Branching on symmetry in a 2-RDM bound: 6 electrons in 5 orbitals of dinitrogen trioxide with its O1–N2 bond stretched to 1.65 Å

Dinitrogen trioxide (N₂O₃, SMILES O=N[N+](=O)[O-], with its heavy atoms numbered from the left), with its O1–N2 bond stretched from 1.16 to 1.65 Å. We keep 6 electrons in 5 localized RHF/6-31G orbitals, and freeze the other 32. Filled in the mean field: 1 = σ(N2–N3), 2 = σ(O1–N2), 3 = π(O1–N2). Empty: 4 = σ*(O1–N2), 5 = σ*(N2–N3).

H = Σ h_pq E_pq + ½ Σ (pq|rs)(E_pq E_rs − δ_qr E_ps), where E_pq = a_p†a_q + b_p†b_q, and a and b annihilate up and down electrons. Our bounds are for this finite model, defined by these rounded integrals, with h_pq = h_qp, (pq|rs) = (qp|rs) = (rs|pq) and all others zero. All energies are in millihartree.
h11 = −3002, h22 = −3276, h33 = −2647, h44 = −2656, h55 = −2336, h12 = −107, h14 = 51, h15 = −275, h24 = 81, h25 = −70, h45 = −9
(11|11) = 659, (11|22) = 439, (11|33) = 289, (11|44) = 345, (11|55) = 598, (22|22) = 682, (22|33) = 472, (22|44) = 583, (22|55) = 449, (33|33) = 620, (33|44) = 583, (33|55) = 291, (44|44) = 681, (44|55) = 354, (55|55) = 587
(12|12) = 26, (13|13) = 4, (14|14) = 17, (15|15) = 183, (23|23) = 25, (24|24) = 178, (25|25) = 23, (34|34) = 27, (35|35) = 4, (45|45) = 15
(11|12) = 43, (11|14) = 28, (11|15) = −47, (11|24) = −102, (11|25) = 21, (11|45) = −10, (22|12) = 6, (22|14) = −15, (22|15) = 121, (22|24) = −86, (22|25) = 19, (22|45) = 12, (33|12) = −20, (33|14) = −38, (33|15) = 52, (33|24) = 107, (33|25) = 4, (33|45) = 10, (44|12) = −22, (44|14) = −38, (44|15) = 82, (44|24) = 80, (44|25) = 6, (44|45) = 16, (55|12) = 31, (55|14) = 28, (55|15) = −14, (55|24) = −112, (55|25) = 15, (55|45) = −2
(12|14) = −5, (12|15) = −3, (12|24) = −23, (12|25) = 21, (12|45) = −15, (13|23) = −1, (13|34) = −4, (13|35) = 3, (14|15) = −6, (14|24) = −30, (14|25) = −11, (14|45) = 8, (15|24) = −54, (15|25) = 7, (15|45) = 23, (23|34) = 12, (23|35) = 1, (24|25) = −7, (24|45) = −5, (25|45) = −14

We want a narrow window on the energy E of the lowest singlet. Does symmetry help more than further positivity conditions? The variational 2-RDM (two-electron reduced density matrix) lower bound, or bootstrap, is a semidefinite program. Its unknowns are the one- and two-body moments (expectation values), and it minimizes ⟨H⟩ under conditions that the true state meets. The moments that it finds, the minimizer, need not be those of any state. They can be taken real, and averaged over spin rotations and the changes of orbitals' signs that leave H unchanged. We start with the sum rules ⟨N⟩ = 6, ⟨E_pq N⟩ = 6⟨E_pq⟩ and ⟨S²⟩ = 0, and with ⟨O†O⟩ ≥ 0 for every O that removes two electrons (the P condition), adds two (Q) or moves one (G). Our plan from the start is to branch on a symmetry. In the first step we compare that with some cheap conditions, and then we set a target for the gap. At each later step we try further conditions, going on to larger ones, up to a limit, if none gains much. We shortlist them by their results, and from that list keep the cheapest that meets the target, or else the cheapest that gains at least three quarters as much as the best.

For orbital 1, say, α1 = a1†a1, β1 = b1†b1, α1′ = 1 − α1, n1 = E11, m1 = 2 − n1, S1 is its spin, and z1 and s1 project on zero and single occupation. A configuration lists the number of electrons in each orbital. The upper bound comes from a trial state, here the lowest singlet eigenvector, at −11258.008. Its main configurations, with their weights rounded down, are 22200 95.2%, 20220 1.9%, 02202 1.7%, 22020 0.29%, 11211 0.28%, 21210 0.23%. Numbers are computed in floating point unless they are called proved. Proved bounds are rounded outwards. Unproved energies and gains can be off by 1 in their last digit, as we round them so that they add up. Working uses the printed numbers, an expectation value given without working uses the unrounded moments, and a 0 may be a small number rounded.

Step 1. P, Q and G give −11260.895, which leaves a gap of 2.887. We show a few of the moments, rounded, in units of 10⁻⁴. We mostly pick ones that differ a lot from the trial state's, or that a test below depends on.
moment | meaning | trial state | minimizer
m3 | holes in π(O1–N2) | 60 | 183
z1 | σ(N2–N3) empty | 179 | 187
m2n5 | holes in σ(O1–N2) times electrons in σ*(N2–N3) | 56 | 329
n4n5 | electrons in σ*(O1–N2) times electrons in σ*(N2–N3) | 52 | 371
S1·S4 | spin correlation of σ(N2–N3) and σ*(O1–N2) | 7 | 24
E42² | a pair from σ(O1–N2) to σ*(O1–N2) | −2762 | −2831
E41E52 | electrons from σ(N2–N3) to σ*(O1–N2) and from σ(O1–N2) to σ*(N2–N3) | −27 | 243
Against the trial state, the minimizer changes the terms of H that move no electrons by +3.75. Among the others, it saves most on moving two electrons from σ(N2–N3) and σ(O1–N2) to σ*(O1–N2) and σ*(N2–N3) (−2.19), then a pair from σ(O1–N2) to σ*(O1–N2) (−1.23), then an electron from σ(O1–N2) to σ*(O1–N2) (−0.95).
With K = n4 + n5 electrons excited, ⟨K(K − 1)⟩/⟨K⟩ would be 1 for double excitations alone. It is 1.02 in the trial state and 1.51 in the minimizer, whose excitations come in larger bunches.

To find the numbered tests, we scan thousands of simple inequalities at the minimizer, and pick a few that it breaks, favouring short ones with a large estimated gain. For contrast, we sometimes add one that it meets.

(1) The spin of σ*(O1–N2) can couple to σ(N2–N3) only while that holds one electron, and S1·S4 is −¾ in a singlet and ¼ in a triplet. So S1·S4 ≤ ¼ s1.
⟨¼ s1 − S1·S4⟩ = ¼(55) − 24 = −10.25, which is impossible. The trial state gives 5.8. Mixing in 10.25/16.05 ≈ 64% of the trial state would repair it, so alone it can close at most that much of the gap.

Erdahl's T1 condition is ⟨O†O + OO†⟩ ≥ 0 for any sum O of products of three annihilators. The three-body terms cancel. T2 is like T1, but for products of a creator followed by two annihilators. Braces limit O to some orbitals. Three sets in braces give the orbitals for each of O's three factors. Doublet or quartet limits O to that spin.
A condition's cost is its number of Lagrange multipliers: one for an equation or inequality, and r(r + 1)/2 for each spin block with r rows, which makes 1000 for P, Q and G. Its least eigenvalue is that of its matrix at the current minimizer, in the moments' units, with a row for each distinct product of operators. Its gain is the rise in the bound when we add it and solve again.
To search for good orbitals for a type of condition, we estimate the gains of many choices, solve with up to three of the most promising, and list the best. Other candidates may just take the orbitals of a numbered test. In all we solve with 12 conditions, and list 6.
condition | cost | least eigenvalue | gain
(1) alone | 1 | – | 0.057
quartet T1 on {1,2,3,4} | 10 | 1.3 | 0.000
(1) for every choice of orbitals | 20 | – | 0.102
quartet T2 on {1,2,4} | 45 | −24 | 0.394
T2 on {1,2}†{4}{1,2} | 46 | −15 | 0.269
T1 on {4,5}{1,2,5}{1,4,5} | 146 | −40 | 1.136

Now consider symmetry. Every term of H changes the number of electrons in {3} by an even amount, so an eigenstate can be taken to have a definite parity there, which is that of the number of singly occupied orbitals.
{3} is even in the trial state, which requires −s3 = 0. The minimizer has ⟨−s3⟩ = −113, which shows that it mixes in the other parity.

We can ask that a few orbitals have a positive reduced density matrix, with only the electron numbers and spins that the other orbitals can complete. Its higher moments are new unknowns, shared with any other condition on those orbitals.
We can add the density matrix of such a set with both parities, or branch: solve once with only its even states and once with only its odd ones, and take the lower of the two bounds.
orbitals | both parities | even | odd | gain
{3} | −11260.895 | −11260.124 | −11088.190 | 0.771
As planned, we branch on {3}, which gains less than the best of the conditions above, even though we put a low cap on their cost. Adding all of T1 instead would gain 2.285 at a cost of 875. The odd branch is already above the trial state, so only the even one needs more work, and its gap is 2.116. We set a target of 0.2. From now on, a density matrix keeps only the states that can occur in that branch.

Step 2.
moment | meaning | trial state | minimizer
m1n5 | holes in σ(N2–N3) times electrons in σ*(N2–N3) | 741 | 789
m2n5 | holes in σ(O1–N2) times electrons in σ*(N2–N3) | 56 | 165
n4n5 | electrons in σ*(O1–N2) times electrons in σ*(N2–N3) | 52 | 180
S2·S5 | spin correlation of σ(O1–N2) and σ*(N2–N3) | 6 | 17
E41E52 | electrons from σ(N2–N3) to σ*(O1–N2) and from σ(O1–N2) to σ*(N2–N3) | −27 | 212
⟨K(K − 1)⟩/⟨K⟩ is 1.26, against 1.02 in the trial state.

The negative eigenvalues of the whole T1 matrix, over spin orbitals, add up to −284 in those units, with most weight on products of the orbitals 125 (20%), 245 (17%), 244 (12%) and 344 (9%). Those of T2 add up to −1991, led by 4†15 (7%), 1†24 (7%), 2†24 (5%) and 2†25 (5%).

(2) This tests the amplitude for moving an electron from σ(O1–N2) to σ*(O1–N2) with the T1 operators u = a1a2b5, v = a1b2a5 and w = a1a4b5, writing (u,v) for ⟨u†v + vu†⟩.
(u,u) = ⟨α1α2β5 + α1′α2′β5′⟩ = ⟨½ n5 + ¼ m1m2 − ¼ m1n5 − ¼ m2n5 + ⅓ S1·S2 − ⅓ S1·S5 − ⅓ S2·S5⟩ = ½(432) + ¼(138) − ¼(789) − ¼(165) + ⅓(−33) − ⅓(−19) − ⅓(17) ≈ 1.7
(v,v) = ⟨α1β2α5 + α1′β2′α5′⟩ = ⟨½ n5 + ¼ m1m2 − ¼ m1n5 − ¼ m2n5 − ⅓ S1·S2 + ⅓ S1·S5 − ⅓ S2·S5⟩ = ½(432) + ¼(138) − ¼(789) − ¼(165) − ⅓(−33) + ⅓(−19) − ⅓(17) = 11
(w,w) = ⟨α1α4β5 + α1′α4′β5′⟩ = ⟨½ m1 − ¼ m1n4 − ¼ m1n5 + ¼ n4n5 + ⅓ S1·S4 − ⅓ S1·S5 − ⅓ S4·S5⟩ = ½(424) − ¼(151) − ¼(789) + ¼(180) + ⅓(11) − ⅓(−19) − ⅓(−22) ≈ 39
(u,v) = ⟨−a2†b5†b2a5⟩ = ⟨⅔ S2·S5⟩ = ⅔(17) ≈ 11.3
(u,w) = ⟨−a4†a2α1′ + a4†a2β5⟩ = ⟨−⅙ E42m1 + ⅓ E42n5 − ⅙ E41E12 + ⅙ E52E45⟩ = −⅙(34) + ⅓(46) − ⅙(−8) + ⅙(7) ≈ 12.2
(v,w) = ⟨−a4†b5†b2a5⟩ = ⟨−⅙ E42n5 − ⅓ E52E45⟩ = −⅙(46) − ⅓(7) = −10
For O = 3u − 2v − w, (O,O) = 9(1.7) + 4(11) + 39 − 12(11.3) − 6(12.2) + 4(−10) = −150.5, which is impossible. The trial state gives 67.

(3) Let T = S3 + S4 + S5, the spin of π(O1–N2), σ*(O1–N2) and σ*(N2–N3), and X = s4 − s3 − s5. If just 4 is singly occupied, X = 1 and a spin is left over, so T² ≥ ¾. Otherwise X ≤ 0. So T² ≥ ¾X.
⟨T² − ¾X⟩ = ⟨(3/2) s3 + (3/2) s5 + 2 S3·S4 + 2 S3·S5 + 2 S4·S5⟩ = (3/2)(0) + (3/2)(32) + 2(0) + 2(0) + 2(−22) = 4, so it holds. The trial state gives 21.9.

(4) The spin of σ(O1–N2) can couple to σ*(N2–N3) only while that holds one electron. So S2·S5 ≤ ¼ s5.
⟨¼ s5 − S2·S5⟩ = ¼(32) − 17 = −9, which is impossible. The trial state gives 2.

A triangle inequality says that the probabilities of an occupation pattern on three spin orbitals and of its opposite have a nonnegative sum.
We solve with 12 conditions, and list 8.
condition | cost | least eigenvalue | gain
T1 on {1}{5}{2,4} | 13 | −13 | 0.136
(4) for every choice of orbitals | 20 | – | 0.136
T1 on {5}{1,4}{1,2,4} | 42 | −18 | 0.284
doublet T2 on {1,2,4}†{1}{1,5} | 45 | −12 | 0.119
T2 on {4,5}†{5}{1,2} | 46 | −16 | 0.344
(2) for every choice of orbitals | 120 | – | 0.124
T1 on {4,5}{1,2,5}{1,4,5} | 146 | −25 | 0.787
all triangle inequalities | 240 | −3.5 | 0.010
We keep T1 on {4,5}{1,2,5}{1,4,5}, and the gap falls to 1.329.

Step 3.
moment | meaning | trial state | minimizer
m3n5 | holes in π(O1–N2) times electrons in σ*(N2–N3) | 3 | 85
n4n5 | electrons in σ*(O1–N2) times electrons in σ*(N2–N3) | 52 | 161
S1·S2 | spin correlation of σ(N2–N3) and σ(O1–N2) | −27 | −37
S1·S4 | spin correlation of σ(N2–N3) and σ*(O1–N2) | 7 | 15
E41E52 | electrons from σ(N2–N3) to σ*(O1–N2) and from σ(O1–N2) to σ*(N2–N3) | −27 | 171
⟨K(K − 1)⟩/⟨K⟩ is 1.21, against 1.02 in the trial state.

The negative eigenvalues of T1 add up to −136, led by 244 (26%), 344 (17%), 224 (15%) and 155 (12%). Those of T2 add up to −1236, led by 4†15 (7%), 2†35 (6%), 3†24 (6%) and 4†24 (5%).

(5) W = S1·S2 − S1·S4 vanishes unless σ(N2–N3) has an unpaired electron. If only orbital 2 has one too, W ≥ −¾, and if only 4 has, W ≥ −¼. If both have, W is 0 in the quartet and ±½√3 in the doublets. So, rounding down, W ≥ −⅞ s1.
⟨⅞ s1 + S1·S2 − S1·S4⟩ = ⅞(54) + (−37) − 15 = −4.75, which is impossible. The trial state gives 10.2. So alone it can close at most 4.75/14.95 ≈ 32% of the gap.

(6) This tests the amplitude for moving two electrons from σ(N2–N3) and σ(O1–N2) to σ*(O1–N2) with the T2 operators u = E41a5, v = E51a4, w = E54a1 and x = E24a5.
(u,u) = ⟨n5 + ½ m1n4 − ½ m1n5 − ½ n4n5 − 2 S1·S4⟩ = 2
(v,v) = ⟨n4 − ½ m1n4 + ½ m1n5 − ½ n4n5 − 2 S1·S5⟩ = 850
(w,w) = ⟨n4 − ½ m1n4 + ½ m1n5 − ½ n4n5 − 2 S4·S5⟩ = 875
(x,x) = ⟨2 − m2 − n4 − n5 + ½ m2n4 + ½ m2n5 + ½ n4n5 − 2 S2·S4⟩ = 19162
(u,v) = ⟨−½ E54²⟩ = −39
(u,w) = ⟨−½ E54²⟩ = −39
(u,x) = ⟨E41E42⟩ = 587
(v,w) = ⟨−½ n4 + ¼ m1n4 − ¼ m1n5 + ¼ n4n5 − S1·S4 + S1·S5 + S4·S5⟩ = −471
(v,x) = ⟨−½ E51E52⟩ = −41
(w,x) = ⟨−½ E51E52⟩ = −41
For O = 20u + 2v + 2w − x, (O,O) = 400(2) + 4(850) + 4(875) + 19162 + 80(−39) + 80(−39) − 40(587) + 8(−471) − 4(−41) − 4(−41) = −6298, which is impossible. The trial state gives 5034.

T2′ extends T2 by letting each of its two squares add its own single annihilators, on any of the same orbitals, to O. A density matrix has a row for each allowed state. Higher moments are chosen to make the least eigenvalue as large as possible, even where kept conditions share them.
We solve with 19 conditions, and list 11.
condition | cost | least eigenvalue | gain
(5) alone | 1 | – | 0.014
T1 on {1,2,5} | 37 | −4.6 | 0.058
(5) for every choice of orbitals | 60 | – | 0.014
(6) for every choice of orbitals | 120 | – | 0.068
T1 on {1,2}{1,5}{2,4,5} | 130 | −9.2 | 0.180
T2′ on {1,2,4}†{5}{4,5} | 159 | −4.9 | 0.155
T1 on {1,2,3,4} | 220 | −13 | 0.333
all triangle inequalities | 240 | 0 | 0.000
density matrices of {1,2,4}, {1,4,5} and {2,4,5} | 255 | −2.1 | 0.563
T2′ on {2,4}†{1,4}{1,4,5} | 321 | −14 | 0.333
T1 on {2,4,5}{2,4,5}{1,3,4,5} | 379 | −5.5 | 0.119
We keep the density matrices of {1,2,4}, {1,4,5} and {2,4,5}, and the gap falls to 0.766.

Step 4.
moment | meaning | trial state | minimizer
m3 | holes in π(O1–N2) | 60 | 85
m3n4 | holes in π(O1–N2) times electrons in σ*(O1–N2) | 119 | 167
m3n5 | holes in π(O1–N2) times electrons in σ*(N2–N3) | 3 | 33
E43² | a pair from π(O1–N2) to σ*(O1–N2) | −1071 | −1240
E51E42 | electrons from σ(N2–N3) to σ*(N2–N3) and from σ(O1–N2) to σ*(O1–N2) | 919 | 1017
Against the trial state, the minimizer changes the terms of H that move no electrons by +1.72. Among the others, it saves most on moving two electrons from σ(N2–N3) and σ(O1–N2) to σ*(O1–N2) and σ*(N2–N3) (−1.12), then a pair from π(O1–N2) to σ*(O1–N2) (−0.46), then an electron from σ(O1–N2) to σ*(O1–N2) (−0.43).

The negative eigenvalues of T1 add up to −56, led by 344 (23%), 244 (20%), 155 (10%) and 245 (10%). Those of T2 add up to −419, led by 4†15 (8%), 2†34 (6%), 2†15 (5%) and 2†24 (5%).

We solve with 9 conditions, and list 5.
condition | cost | least eigenvalue | gain
density matrices of {1,2,3}, {1,2,5} and {2,3,4} | 155 | −0.49 | 0.216
T1 on {1,2,4,5} | 220 | −4.7 | 0.117
T1 on {1,2,3,4} | 220 | −6.0 | 0.156
all triangle inequalities | 240 | 0 | 0.000
doublet T2 on {2,4,5}†{1,4,5}{1,4,5} | 378 | −4.7 | 0.092
We keep the density matrices of {1,2,3}, {1,2,5} and {2,3,4}, and the gap falls to 0.550.

Step 5.
moment | meaning | trial state | minimizer
m3 | holes in π(O1–N2) | 60 | 75
m3n4 | holes in π(O1–N2) times electrons in σ*(O1–N2) | 119 | 146
m3n5 | holes in π(O1–N2) times electrons in σ*(N2–N3) | 3 | 20
E42 | an electron from σ(O1–N2) to σ*(O1–N2) | 583 | 590
E51E42 | electrons from σ(N2–N3) to σ*(N2–N3) and from σ(O1–N2) to σ*(O1–N2) | 919 | 1008

The negative eigenvalues of T1 add up to −45, led by 145 (16%), 245 (15%), 344 (15%) and 155 (13%). Those of T2 add up to −298, led by 4†15 (8%), 2†15 (7%), 4†45 (7%) and 1†24 (6%).

We solve with 18 conditions, and list 9.
condition | cost | least eigenvalue | gain
T1 on {1,2,3} | 37 | 9525 | 0.000
T2 on {1,2,5}†{5}{1,4} | 99 | −2.2 | 0.019
density matrices of {1,3,4}, {1,3,5} and {3,4,5} | 105 | −0.28 | 0.001
density matrix of {1,2,3,4} | 172 | −0.29 | 0.132
T1 on {1,2,4,5} | 220 | −5.4 | 0.112
all triangle inequalities | 240 | 0 | 0.000
T2 on {1,2,4}†{2,4}{1,4,5} | 681 | −5.6 | 0.297
all of T1 | 875 | −7.2 | 0.263
T2′ on {1,4,5}†{2,4}{1,4,5} | 981 | −4.2 | 0.289
We keep T2 on {1,2,4}†{2,4}{1,4,5}, and the gap falls to 0.253.

Step 6.
moment | meaning | trial state | minimizer
m3 | holes in π(O1–N2) | 60 | 73
m3n4 | holes in π(O1–N2) times electrons in σ*(O1–N2) | 119 | 141
m3n5 | holes in π(O1–N2) times electrons in σ*(N2–N3) | 3 | 17
E42 | an electron from σ(O1–N2) to σ*(O1–N2) | 583 | 579
E51E42 | electrons from σ(N2–N3) to σ*(N2–N3) and from σ(O1–N2) to σ*(O1–N2) | 919 | 964

The negative eigenvalues of T1 add up to −20, led by 344 (27%), 245 (14%), 155 (12%) and 145 (11%). Those of T2 add up to −142, led by 2†34 (9%), 2†15 (6%), 4†24 (6%) and 2†25 (5%).

We solve with 10 conditions, and list 5.
condition | cost | least eigenvalue | gain
T2 on {2,4,5}†{4,5}{1,2,5} | 681 | −2.4 | 0.070
all of T1 | 875 | −3.2 | 0.094
T2′ on {1,4,5}†{2,4}{1,4,5} | 981 | −0.98 | 0.025
T2′ on {2,4,5}†{1,5}{1,2,4} | 981 | −2.3 | 0.075
doublet T2 on {1,2,4,5}†{1,5}{2,4,5} | 990 | −2.1 | 0.024
The last addition has cut the gain of T2′ on {1,4,5}†{2,4}{1,4,5} from 0.289 to 0.025. We keep T2 on {2,4,5}†{4,5}{1,2,5}, and the gap falls to 0.183.

That meets the target. Without branching, the same additions and the density matrix of {3} with both parities would leave 0.368. For comparison, the even branch would leave 0.515 with all of T1 at a cost of 875, or 0.012 with all of T2′ at a cost of 10455.

For the conditions that we kept, the Lagrange multipliers write H as a constant plus terms with nonnegative expectation values (a sum-of-squares certificate, too long to print). Rounding them and the trial state, checking in exact arithmetic and rounding the result outwards proves that the odd branch is at least −11088.190, and that −11258.191 ≤ E ≤ −11258.007.
Evaluating the certificate in the trial state shows where the remaining gap is, rounded so as to add up: 0.013 in P, 0.020 in Q, 0.110 in G, 0.001 in T1 on {4,5}{1,2,5}{1,4,5}, 0.006 in the density matrices of {1,2,4}, {1,4,5} and {2,4,5}, 0.012 in the density matrices of {1,2,3}, {1,2,5} and {2,3,4}, 0.011 in T2 on {1,2,4}†{2,4}{1,4,5} and 0.010 in T2 on {2,4,5}†{4,5}{1,2,5}. The other condition has under 0.001.